Pairing of 18 active electrons in shells of a spherical metal cluster: quasi-spin bounds

Above one frozen level, the model keeps six levels (1p, 1d, 2s, 1f, 2p, 1g) at ε = 0, 1.3, 1.9, 2.9, 4, 4.7 (in model units), with room for Ω = 3, 5, 1, 7, 3, 9 time-reversed pairs. All 18 electrons are paired (seniority 0). With p_j pairs in level j, and S₊ = Σ S_j₊ creating a pair in any state,
H = 2.6 p₂ + 3.8 p₃ + 5.8 p₄ + 8 p₅ + 9.4 p₆ − G S₊S₋, G = 0.8.
Bound the lowest energy E in this sector.

Bounds are rounded outwards (lower ones down, upper ones up), and the terms that go into them to the safe side. Gaps come from the printed numbers, unless stated otherwise.

The levels are quasi-spins 3/2, 5/2, 1/2, 7/2, 3/2, 9/2, with S_j₊S_j₋ = p_j(Ω_j − p_j + 1). The Fermi sea p = (3, 5, 1, 0, 0, 0) gives E ≤ 16.8 − 0.8·(3·1 + 5·1 + 1·1) = 9.6. The total quasi-spin is ≤ 14, so its Casimir gives S₊S₋ ≤ 9·20 = 180 and E ≥ 16.8 − 0.8·180 = −127.2. The state φ that attains 180 fills each level to 9/28, and has energy (9/28)·166 − 144 ≤ −90.6.

Cauchy–Schwarz. With weights w = 0.12, 0.19, 0.07, 0.23, 0.12, 0.27 of sum 1, S₊S₋ ≤ Σ S_j₊S_j₋/w_j, so H ≥ Σ f_j(p_j) with convex f_j:
f₁ = −(0.8/0.12) p(4 − p), increments −20.0, −6.7, 6.7
f₂ = 2.6 p − (0.8/0.19) p(6 − p), increments −18.5, −10.0, −1.6, 6.8, 15.2
f₃ = 3.8 p − (0.8/0.07) p(2 − p), increments −7.6
f₄ = 5.8 p − (0.8/0.23) p(8 − p), increments −18.5, −11.6, −4.6, 2.3, 9.3, 16.2, 23.2
f₅ = 8 p − (0.8/0.12) p(4 − p), increments −12.0, 1.3, 14.7
f₆ = 9.4 p − (0.8/0.27) p(10 − p), increments −17.3, −11.3, −5.4, 0.5, …, 30.1
The 9 smallest increments end at −7.6 (next: −6.7) and give p = (1, 2, 1, 2, 1, 2), so E ≥ −20 − 28.49 − 7.63 − 30.14 − 12 − 28.61 ≥ −126.9.

Pair vibrations (RPA). Close the lowest three levels, with nine pairs and energy 16.8. Let b = S_j₋/√Ω_j above and S_j₊/√Ω_j below. Then b†b is at most the number of excitations and [b, b†] ≤ 1, so Bogoliubov's sum of squares for true bosons, if stable, still bounds H from below. Give the bosons the coupling 0.078, and bound the other 0.722 of G by the Casimir. The modes solve
3/z + 5/(z − 2.6) + 1/(z − 3.8) + 7/(5.8 − z) + 3/(8 − z) + 9/(9.4 − z) = 1/0.078.
At z = 4.34 the left side is at most 0.692 + 2.874 + 1.852 + 4.795 + 0.820 + 1.779 < 1/0.078, so this chemical potential is stable, and the roots below that are ≤ 0.24, 3.18 and 4.34. Their shifts from the closed levels give the zero-point energy, so E ≥ 16.8 − (0.24 − 0) − (3.18 − 2.6) − (4.34 − 3.8) − 0.722·180 ≥ −114.6.

Two-level pieces. Write H as a sum of five pieces, each with one step of the spectrum and a share of G, so that E is at least the sum of their minima. With q pairs above level k, a piece is tridiagonal in q, for two quasi-spins that Perron–Frobenius makes maximal.
k | piece | quasi-spins | q | lowest ≥
1 | 2.6 q − 0.176 S₊S₋ | 3/2, 25/2 | 6 to 9 | −11.73
2 | 1.2 q − 0.112 S₊S₋ | 4, 10 | 1 to 9 | −13.08
3 | 2 q − 0.192 S₊S₋ | 9/2, 19/2 | 0 to 9 | −23.43
4 | 2.2 q − 0.2 S₊S₋ | 8, 6 | 0 to 9 | −28.82
5 | 1.4 q − 0.12 S₊S₋ | 19/2, 9/2 | 0 to 9 | −18.31
Piece 1 has diagonal (−6.048, −5.912, −5.072, −3.528) and off-diagonal −0.176·(√399, 24, √459). Shifted by 11.73, its pivots are 5.68, 3.64, 1.76, 0.12 > 0.
Summing all five, E ≥ −95.37.

Barta. No off-diagonal element of H is positive, so E is at least the least local energy Hψ/ψ of any ψ > 0. With the amplitude Π x_j^p_j on each placement of the 9 pairs, Hψ/ψ = Σ 2ε_j p_j − G[9 + (Σ p_j/x_j)(Σ (Ω_j − p_j) x_j)]. For x = 1, 0.89, 0.841, 0.76, 0.693, 0.656, the five lowest of the 768 fillings p and the highest are
(0, 0, 0, 0, 0, 9): 84.6 − 0.8·(9 + 13.7196·15.69) ≥ −94.81
(0, 0, 0, 0, 1, 8): 83.2 − 0.8·(9 + 13.6382·15.653) ≥ −94.79
(3, 5, 1, 0, 0, 0): 16.8 − 0.8·(9 + 9.8071·13.303) ≥ −94.78
(3, 5, 0, 1, 0, 0): 18.8 − 0.8·(9 + 9.9338·13.384) ≥ −94.77
(0, 0, 0, 0, 2, 7): 81.8 − 0.8·(9 + 13.5568·15.616) ≥ −94.77
(0, 5, 0, 0, 0, 4): 50.6 − 0.8·(9 + 11.7156·14.52) ≥ −92.69
So E ≥ −94.81.

The projected BCS state (S₁₊ + 0.88 S₂₊ + 0.84 S₃₊ + 0.76 S₄₊ + 0.69 S₅₊ + 0.65 S₆₊)⁹|0⟩/9! has a squared norm of about 63112, the t⁹ coefficient of (1 + t)³ (1 + 0.7744 t)⁵ (1 + 0.7056 t) (1 + 0.5776 t)⁷ (1 + 0.4761 t)³ (1 + 0.4225 t)⁹. It has ⟨p⟩ ≈ 1.36, 1.94, 0.365, 2.23, 0.830, 2.27 and, from unrounded values, Σ 2ε_j⟨p_j⟩ ≤ 47.3957 and ⟨S₊S₋⟩ ≥ 176.2384, so E ≤ 47.3957 − 0.8·176.2384 ≤ −93.595. Barta's least and greatest local energies Hψ/ψ for a converged ψ > 0 (768 components, 40 ms) give −93.597 ≤ E ≤ −93.596, with ⟨p⟩ ≈ 1.36, 1.94, 0.362, 2.23, 0.830, 2.28. That upper bound is a gain of 103.196 on the sea, of which this projected state misses 0.00097%.

The column G = 0.8 gives the gap from each lower bound above to −93.596, as a share of that gain. The other two use their own gains, and retuned, unrounded bounds.
method | G = 0.2 | G = 0.8 | G = 3.2 | time
Casimir | 268% | 33% | 7.0% | <1 ms
Cauchy–Schwarz | 83% | 32% | 25% | 90 ms
bosons | 131% | 20% | 4.5% | 0.2 s
two-level pieces | 49% | 1.7% | 0.083% | 0.1 s
Barta | 34% | 1.2% | 0.055% | 60 ms